A wire network of six cells at flux 2/5 per square

1 2 2 · ·
1 3 3 3 3
1 4 5 6 ·

Equal digits mark the unit squares of one cell, and thin wires follow the cells' outlines. With f = 2/5 flux quanta per square, bound the lowest eigenvalue λ of (−i d/ds − a)², where a is the vector potential along a wire and junctions are Kirchhoff. In a superconductor, λ sets the Little–Parks shift of Tc.

Bounds are rounded outwards (lower ones down, upper ones up). Percentages come from the printed bounds.

From the picture's lower left corner, the junctions are at A(1, 3), B(1, 2), C(3, 2), D(1, 1), E(2, 1), F(3, 1), G(4, 1), H(1, 0), I(2, 0), J(3, 0). A ring of length P whose flux is δ from an integer costs at least (2πδ/P)². Share out each wire's kinetic energy among rings:

cells enclosed | wires | P | flux | level | share | share×level ≥
1 | AB AH BD DH | 8 | 6/5 | π²/400 | 1/4 | 0.0061
2 | AB AC BC | 6 | 4/5 | π²/225 | 1/2 | 0.0219
3 | BC BD CG DE EF FG | 10 | 8/5 | 4π²/625 | 1/4 | 0.0157
4 | DE DH EI HI | 4 | 2/5 | π²/25 | 1/4 | 0.0986
5 | EF EI FJ IJ | 4 | 2/5 | π²/25 | 1/4 | 0.0986
6 | FG FJ GJ | 4 | 2/5 | π²/25 | 1/4 | 0.0986
1, 4 | AB AH BD DE EI HI | 10 | 8/5 | 4π²/625 | 1/4 | 0.0157
3, 5, 6 | BC BD CG DE EI GJ IJ | 12 | 12/5 | π²/225 | 1/4 | 0.0109
1, 2, 3, 4, 5 | AC AH CG FG FJ HI IJ | 16 | 22/5 | π²/400 | 1/2 | 0.0123

No wire's shares may exceed 1 in all, and each wire collects share×level from every ring through it. The phase θ is for later.

wire | cells beside it | ℓ | θ = 2πf∫x dy | share used | cost per probability
AB | 1, 2 | 1 | −4π/5 | 1 | 0.0061 + 0.0219 + 0.0157 = 0.0437
AC | 2 | 3 | −12π/5 | 1 | 0.0219 + 0.0123 = 0.0342
AH | 1 | 5 | 0 | 1 | 0.0061 + 0.0157 + 0.0123 = 0.0341
BC | 2, 3 | 2 | 0 | 1 | 0.0219 + 0.0157 + 0.0109 = 0.0485
BD | 1, 3 | 1 | −4π/5 | 1 | 0.0061 + 0.0157 + 0.0157 + 0.0109 = 0.0484
CG | 3 | 4 | −4π | 1 | 0.0157 + 0.0109 + 0.0123 = 0.0389
DE | 3, 4 | 1 | 0 | 1 | 0.0157 + 0.0986 + 0.0157 + 0.0109 = 0.1409
DH | 1, 4 | 1 | −4π/5 | 1/2 | 0.0061 + 0.0986 = 0.1047
EF | 3, 5 | 1 | 0 | 1/2 | 0.0157 + 0.0986 = 0.1143
EI | 4, 5 | 1 | −8π/5 | 1 | 0.0986 + 0.0986 + 0.0157 + 0.0109 = 0.2238
FG | 3, 6 | 1 | 0 | 1 | 0.0157 + 0.0986 + 0.0123 = 0.1266
FJ | 5, 6 | 1 | −12π/5 | 1 | 0.0986 + 0.0986 + 0.0123 = 0.2095
GJ | 6 | 2 | −16π/5 | 1/2 | 0.0986 + 0.0109 = 0.1095
HI | 4 | 1 | 0 | 1 | 0.0986 + 0.0157 + 0.0123 = 0.1266
IJ | 5 | 1 | 0 | 1 | 0.0986 + 0.0109 + 0.0123 = 0.1218

The cheapest wire bounds the whole, so λ ≥ 0.0341, set by AH. From above, London's trial state has constant modulus. If its phase winds (1, 1, 2, 0, 1, 0) times around the cells, its loop currents 2πj obey Kirchhoff's equations, with lengths as resistances and winding − flux as the source:

8j₁ − j₂ − j₃ − j₄ = 1 − 6/5
−j₁ + 6j₂ − 2j₃ = 1 − 4/5
−j₁ − 2j₂ + 10j₃ − j₄ − j₅ − j₆ = 2 − 8/5
−j₁ − j₃ + 4j₄ − j₅ = −2/5
−j₃ − j₄ + 4j₅ − j₆ = 1 − 2/5
−j₃ − j₅ + 4j₆ = −2/5

Thus j ≈ (−0.0205, 0.0463, 0.0493, −0.0593, 0.1339, −0.0542), and Σj×(right side) ≈ 0.1588. Times 4π², over the total length 26, this gives λ ≤ 0.2412. The windings (1, 1, 2, 1, 0, 0) give the next-lowest value, 0.2859.

Solving on each wire gives an exact count. The levels below k² number Σ⌊kℓ/π⌋ plus the negative pivots of the Hermitian matrix with diagonal Σ cot kℓ and off-diagonals −Σexp(iθ)/sin kℓ.

Here every kℓ is below π, so only the pivots count.

k | pivots, A to J | count
0.2987 | 4.13, 5.17, 1.22, 5.57, 7.67, 8.24, 2.62, 0.899, 2.09, 0.188 | 0
0.2988 | 4.12, 5.16, 1.21, 5.57, 7.67, 8.23, 2.62, 0.885, 2.00, −0.106 | 1

The count gives 0.089221 ≤ λ ≤ 0.089282. The rings reach 38% of that upper bound, and London's exceeds it by 170%.

The three methods at this and other fields:

flux f | rings' bound, best shares | λ | London's bound | windings
1/12 | 0.0311 | 0.0689 to 0.0690 | 0.0770 | (0, 0, 1, 0, 0, 0)
1/6 | 0.0452 | 0.0982 to 0.0983 | 0.109 | (1, 0, 1, 0, 0, 0)
1/4 | 0.0438 | 0.144 to 0.145 | 0.185 | (1, 1, 1, 0, 0, 0)
1/3 | 0.0295 | 0.105 to 0.106 | 0.227 | (1, 1, 1, 0, 1, 0)
2/5 | 0.0366 | 0.089221 to 0.089282 | 0.242 | (1, 1, 2, 0, 1, 0)
5/12 | 0.0389 | 0.0855 to 0.0856 | 0.233 | (1, 1, 2, 0, 1, 0)
1/2 | 0.0481 | 0.0807 to 0.0808 | 0.249 | (2, 1, 2, 0, 1, 0)